Glauber dynamics of a lattice gas on the honeycomb lattice

Every site of the honeycomb lattice (each site has 3 neighbours) has a particle (●) or none (○). A configuration's weight has a factor 1/3 per bond with both ends occupied and 2 per particle. At rate 1 each site is redrawn given the rest. Bound the generator's least nonzero decay rate Δ, for all large periodic systems whose sides are multiples of 6 cells.

All bounds and ranges are rounded outwards (lower limits down, upper ones up). The percentage width comes from the printed bounds.

Dobrushin's bound. A one-site difference between two coupled copies heals at rate 1. It spreads to a neighbour no faster than its influence, the total variation by which it changes that neighbour's law. So Δ ≥ 1 − Σ influence. Throughout, outside neighbours are treated as independent, even if shared or adjacent, which only adds cases. A site's law, as one neighbour (the partner) changes, with one row for each value of its odds:
other neighbours | odds ●:○ without the partner | P(●) if the partner is ●, ○ | influence
●● | 2:9 | 2/29, 2/11 | 36/319
●○ | 2:3 | 2/11, 2/5 | 12/55
○○ | 2:1 | 2/5, 2/3 | 4/15
Here 1 − (3·4/15) gives Δ ≥ 1/5.

Pairs. Minus the generator is a sum H of projectors hₓ = 1 − (conditional average over site x), which commute unless adjacent, so H² ≥ H + Σ{h,h′} over bonds. Also {h,h′} ≥ −c(h + h′), with c the two sites' maximal correlation given the rest. The largest distinct values:
their odds without each other | joint weights | c²
2:1, 2:1 | [[4,6], [6,3]] | 24²/(10·9·10·9) = 16/225
So the largest c equals the largest influence, and this gains nothing on Dobrushin.

The coefficient of h may depend on the other sites, which h leaves alone. An exact check shows {h,h′} + ah + a′h′ ≥ 0 with these a, listed by the site's odds without its partner, for partner ●, ○:
2:9 → 0.23, 0.11; 2:3 → 0.3, 0.2; 2:1 → 0.3, 0.23
Over its bonds, a site's a add up to 3·0.23 = 0.69 amid ●●●; 0.11 + 2·0.3 = 0.71 amid ●●○; 2·0.2 + 0.3 = 0.7 amid ●○○; 3·0.23 = 0.69 amid ○○○. The largest possible sum is 0.71, so Δ ≥ 0.29.

Clusters. A semidefinite program shares the products in H² among the bonds and the connected sets of k sites, so that each set's Σb{h,h′} + Σah is ≥ 0 for every boundary. Then Δ ≥ 1 − Σa, summed over the sets that contain a site.
k | shapes | boundary cases | Δ ≥ (each a constant) | Δ ≥ (each a depends on the neighbours) | unknowns in the latter | seconds
2 | 1 | 6 | 0.199 | 0.311 | 6 | 0.01
3 | 1 | 18 | 0.241 | 0.323 | 20 | 0.04
4 | 2 | 37 | 0.318 | 0.332 | 36 | 0.3
5 | 2 | 84 | 0.320 | 0.335 | 65 | 3
Without the positive products of non-neighbours, k = 5 gives 0.323.

Upper bound. Δ ≤ ⟨H²⟩/⟨H⟩ for any test function. Take Σεₓuₓ, with u = 1, 0 on ●, ○ and ε alternating in sign. With dₓ = hₓuₓ, the ratio is 1 + 2Σ_bonds Re(ε*ε′)⟨dd′⟩/Σ_sites |ε|²⟨d²⟩. Each average lies between its extremes over all boundary conditions of a surrounding patch:
patch | ⟨d²⟩ | ⟨dd′⟩ | Δ ≤
6 sites (0.01 s) | 0.164 to 0.222 | 0.0338 to 0.0556 | 0.544
10 sites (0.01 s) | 0.173 to 0.211 | 0.0361 to 0.0512 | 0.487
14 sites (0.02 s) | 0.183 to 0.208 | 0.0385 to 0.0461 | 0.445
20 sites (0.3 s) | 0.192 to 0.205 | 0.0406 to 0.0452 | 0.406
Per cell, the last is 1 + (−6·0.0406)/(2·0.205). So 0.335 ≤ Δ ≤ 0.406, a width of 17% of the upper bound.